7 repelling beads joined by 7 springs

Classical beads a to g move in three dimensions. Each of the springs ab, bc, cd, ce, de, ef, fg has the energy r²/2, and each of the 21 pairs of beads adds 1/r, r being their distance. Springs can cross. Enclose the lowest energy E₀.

Bounds are rounded outwards (lower ones down, upper ones up), the best c down, and energies in other dimensions up. Gaps come from the printed bounds.

For any w > 0, 1/r ≥ m(w) − wr²/2 with m = (3/2)w^(1/3), and equality at w = 1/r³. Giving each pair a weight w leaves Σ m(w) plus a quadratic form in the positions, with the matrix Ω = L − L(w), where L is the springs' graph Laplacian and L(w) that of the weights. So Ω ⪰ 0 proves E₀ ≥ Σ m(w).

Equal weights. The degrees are 1, 2, 3, 2, 3, 2, 1, and det(λ − L) = λ(λ³ − 7λ² + 12λ − 3)(λ³ − 7λ² + 14λ − 7). Its lowest nonzero root, 0.3004, must cover the eigenvalue 7w of L(w), so w = 0.04291 (rounded down) and E₀ ≥ 11.02.

Paths. There are 7, 6, 5, 2, 1 pairs at graph distances D = 1, 2, 3, 4, 5. Try w = c/D³. By Cauchy–Schwarz a pair's r² is at most D times the sum of r² along a shortest path, so it loads each spring there by c/D², shared equally among such paths. The loads, divided by c, are
bc ef: 1 + 3/4 + 3/9 + 2/16 + 1/25 = 2.2483
ce: 1 + 2/4 + 3/9 + 2/16 + 1/25 = 1.9983
ab fg: 1 + 1/4 + 2/9 + 1/16 + 1/25 = 1.5747
cd de: 1 + 1/4 + 1/9 = 1.3611
Loads up to 1 keep Ω ⪰ 0, so c ≈ 0.4448. The unrounded c gives m ≈ 1.1450, 0.5725, 0.3817, 0.2862, 0.2290 and E₀ ≥ 14.15. Testing Ω directly allows c = 0.5136, for 14.85.

Free weights. E is convex in the Gram matrix of the beads, so its minimum in 6 dimensions is easy to find, and its unrounded distances give the best w, here rounded down.
pairs | D | r | w | m
ab fg | 1 | 1.144 | 0.668 | 1.31124
bc ef | 1 | 1.352 | 0.404 | 1.10888
cd de | 1 | 1.061 | 0.838 | 1.41418
ce | 1 | 1.310 | 0.444 | 1.14433
ac eg | 2 | 2.496 | 0.0643 | 0.60094
bd df | 2 | 2.289 | 0.0833 | 0.65510
be cf | 2 | 2.641 | 0.0543 | 0.56801
ad dg | 3 | 3.399 | 0.0254 | 0.44093
ae cg | 3 | 3.780 | 0.0185 | 0.39672
bf | 3 | 3.926 | 0.0165 | 0.38187
af bg | 4 | 5.044 | 0.00779 | 0.29735
ag | 5 | 6.148 | 0.0043 | 0.24392
Ω has the diagonal 0.212, 0.766, 1.177, 0.107, 1.177, 0.766, 0.212, and exact elimination finds only the positive pivots 0.212, 0.245, 0.159, 0.003, 0.128, 0.003. So E₀ ≥ 15.3568. Weights of 14 digits (<0.01 s) give 15.360489, and with the best of 150 descents in 3D,
15.360489 ≤ E₀ ≤ 15.360490.

Relative to the upper bound, the gap is 28% with equal weights, 7.9% with paths, 3.3% with the best c and under 0.0001% with free weights. The relaxed optimum spans 2 dimensions (numerically), with Σx² = 27.5, 1.52 along its principal axes. In a ground state the form ½ Σ Ω_ij x_i·x_j of the 14-digit weights can't exceed their gap, 1×10⁻⁶. Past its lowest 3, the eigenvalues of that Ω exceed 0.35, so the squared distances from a plane sum to at most 6×10⁻⁶. In 1D the best found is 15.648.